Handy–Bessis bounds for a superconducting island with Josephson energy 5 cos φ − 4 cos 3φ + 2 cos 4φ

A superconducting island has H = 4n² + V in units of its charging energy e²/2C, with V = 5 cos φ − 4 cos 3φ + 2 cos 4φ. The phase φ has period 2π, and n = −i d/dφ counts Cooper pairs, with no cut-off. Bound the lowest level, E₀.

Bounds, including derived ones, are rounded outwards (lower ones down, upper ones up). Widths come from the printed numbers.

The lowest state has no node, so cₜ = ∫ψ cos tφ dφ are the moments of a positive measure. For a test function h, (H − E)h = R with
  R = −4h″ + (5 cos φ − 4 cos 3φ + 2 cos 4φ − E)h.
At E = E₀, ∫Rψ dφ = 0. Taking h = cos tφ gives
  cₜ₊₄ − 2cₜ₊₃ + 2.5cₜ₊₁ + [4t² − E]cₜ + 2.5cₜ₋₁ − 2cₜ₋₃ + cₜ₋₄ = 0
With c₀ = 1, in terms of E, c₁, c₂ and c₃,
  c₄ = 0.5E − 2.5c₁ + 2c₃
  c₅ = −2.5 + E − 9c₁ + Ec₁ − 0.5c₂ + 3c₃
  c₆ = −5 + 2E − 18.5c₁ + 2Ec₁ − 18c₂ + Ec₂ + 3.5c₃
  c₇ = −8 + 2.75E − 31.75c₁ + 4Ec₁ − 38.5c₂ + 2Ec₂ − 34c₃ + Ec₃
  c₈ = −10.75 − 29E + 0.5E² + 121c₁ + 3Ec₁ − 75.75c₂ + 4Ec₂ − 206c₃ + 4Ec₃

Their Toeplitz matrix must be positive. Where that fails, some h has R > 0, which the integral above forbids at E₀. At E = −3,
  h = 16.7 − 11 cos φ + 2 cos 3φ − cos 4φ
  h″ = 11 cos φ − 18 cos 3φ + 16 cos 4φ
  R = 17.6 + 10.5 cos φ − 0.5 cos 2φ − 2.3 cos 3φ − 6.6 cos 4φ − 13.5 cos 5φ − 4 cos 6φ + 4 cos 7φ − cos 8φ
R is positive, with minimum 1.7 at φ ≈ ±2.38. As h > 0 too, the local energy E + R/h exceeds E, and E₀ > −3 (Barta).
At E = −2.387,
  h = 3123.6 − 2571 cos φ + 16.6 cos 2φ + 404 cos 3φ − 188 cos 4φ + 30 cos 5φ + 5 cos 6φ − 4 cos 7φ + cos 8φ
  h″ = 2571 cos φ − 66.4 cos 2φ − 3636 cos 3φ + 3008 cos 4φ − 750 cos 5φ − 180 cos 6φ + 196 cos 7φ − 64 cos 8φ
  R = 32.5332 + 15.323 cos φ − 8.6758 cos 2φ + 0.448 cos 3φ + 2.444 cos 4φ + 7.91 cos 5φ + 5.535 cos 6φ + 1.452 cos 7φ + 0.387 cos 8φ + 22.5 cos 9φ + 13 cos 10φ − 6 cos 11φ + cos 12φ
R is positive, with minimum 3.1 at φ ≈ ±2.99. Also h > 0, so E₀ > −2.387.
At E = −1.5,
  h = −10 + 15 cos φ + cos 2φ − cos 3φ + cos 4φ
  h″ = −15 cos φ − 4 cos 2φ + 9 cos 3φ − 16 cos 4φ
  R = 25.5 + 30 cos φ + 23.5 cos 2φ + 22.5 cos 3φ + 13 cos 4φ + 15.5 cos 5φ + 3 cos 6φ − 3 cos 7φ + cos 8φ
R is positive, with minimum 1.0 at φ ≈ ±3.11. Here h changes sign at φ ≈ ±0.815. Kept only where h < 0, so that hR < 0, the test function is a trial state of energy below E, so E₀ < −1.5.
At E = −2.375,
  h = −3115.3 + 2574 cos φ − 17.4 cos 2φ − 403 cos 3φ + 188 cos 4φ − 30 cos 5φ − 5 cos 6φ + 4 cos 7φ − cos 8φ
  h″ = −2574 cos φ + 69.6 cos 2φ + 3627 cos 3φ − 3008 cos 4φ + 750 cos 5φ + 180 cos 6φ − 196 cos 7φ + 64 cos 8φ
  R = 30.1625 + 15.05 cos φ − 2.625 cos 2φ + 10.575 cos 3φ + 8.4 cos 4φ − 2.95 cos 5φ − 8.275 cos 6φ − 0.5 cos 7φ − 0.375 cos 8φ − 22.5 cos 9φ − 13 cos 10φ + 6 cos 11φ − cos 12φ
R is positive, with minimum 1.1 at φ ≈ ±2.05. Here h < 0, so the local energy E + R/h is below E, and E₀ < −2.375.
The table has the best bounds found as more moments are used, each with an exactly checked h. Diagonalization guides the search for E. The interval's width is relative to the first excitation energy, E₁ − E₀ ≈ 4.60.

moments up to | largest parity block | E₀ | width | seconds
harmonic 4 | 3 | [−8.6, 5.7] | 3.1 | 0.03
harmonic 6 | 4 | [−7.4, 3.2] | 2.3 | 0.03
harmonic 8 | 5 | [−2.86, −1.7] | 0.25 | 0.04
harmonic 10 | 6 | [−2.58, −2.17] | 0.089 | 0.05
harmonic 12 | 7 | [−2.3850, −2.3765] | 0.0018 | 0.06
harmonic 14 | 8 | [−2.3822, −2.3794] | 6.1×10⁻⁴ | 0.06
harmonic 16 | 9 | [−2.380804, −2.380773] | 6.7×10⁻⁶ | 0.09
harmonic 20 | 11 | [−2.38078824, −2.38078814] | 2.2×10⁻⁸ | 0.1

Perturbation theory about the free island multiplies its lowest state by 1 + h₁ + h₂ + …, with
  h₁ = (−360 cos φ + 32 cos 3φ − 9 cos 4φ)/288
Its partial sums, of the terms as rounded, compare with the best bounds on E₀ as follows.

order | energy term | sum | (sum − nearer bound)/(E₁ − E₀)
0 and 1 | 0 | 0 | 0.52
2 | −973/288 ≈ −3.378 | −3.378 | −0.22
3 | −65/288 ≈ −0.226 | −3.604 | −0.27
4 | ≈ 2.561 | −1.043 | 0.29
5 | ≈ 0.369 | −0.674 | 0.37
6 | ≈ −4.072 | −4.746 | −0.51

Let E* be the lowest level for V = 5 cos φ − 2 cos 3φ + 2 cos 4φ. With test functions h,
  R = −4h″ + (5 cos φ − 2 cos 3φ + 2 cos 4φ − E)h
  cₜ₊₄ − cₜ₊₃ + 2.5cₜ₊₁ + [4t² − E]cₜ + 2.5cₜ₋₁ − cₜ₋₃ + cₜ₋₄ = 0
  c₄ = 0.5E − 2.5c₁ + c₃
  c₅ = −2.5 + 0.5E − 6.5c₁ + Ec₁ − 1.5c₂
  c₆ = −2.5 + 0.5E − 8c₁ + Ec₁ − 18.5c₂ + Ec₂ − 2.5c₃
At E = −2.37,
  h = 110000 − 89000 cos φ + 6000 cos 2φ + 8000 cos 3φ − 5000 cos 4φ + 1000 cos 5φ + cos 6φ
  h″ = 89000 cos φ − 24000 cos 2φ − 72000 cos 3φ + 80000 cos 4φ − 25000 cos 5φ − 36 cos 6φ
  R = 25200 + 6070 cos φ + 1721 cos 2φ + 459 cos 3φ − 350 cos 4φ − 5127.5 cos 5φ + 646.37 cos 6φ + 13002.5 cos 7φ − 6000 cos 8φ + 999 cos 9φ + cos 10φ
R is positive, with minimum 1500 at φ ≈ ±2.32. Also h > 0, so E* > −2.37.
At E = −2.07,
  h = −108000 + 92000 cos φ − 6700 cos 2φ − 8000 cos 3φ + 5000 cos 4φ − 1000 cos 5φ − cos 6φ
  h″ = −92000 cos φ + 26800 cos 2φ + 72000 cos 3φ − 80000 cos 4φ + 25000 cos 5φ + 36 cos 6φ
  R = 19440 − 5610 cos φ − 8770 cos 2φ − 809 cos 3φ − 150 cos 4φ + 9127.5 cos 5φ − 1346.07 cos 6φ − 13002.5 cos 7φ + 6000 cos 8φ − 999 cos 9φ − cos 10φ
R is positive, with minimum 3000 at φ ≈ ±1.88. Here h < 0, so the local energy E + R/h is below E, and E* < −2.07.
Moments up to harmonic 20 put E* in [−2.21654089, −2.21654084], and E* − E₀ in [0.16424725, 0.16424740].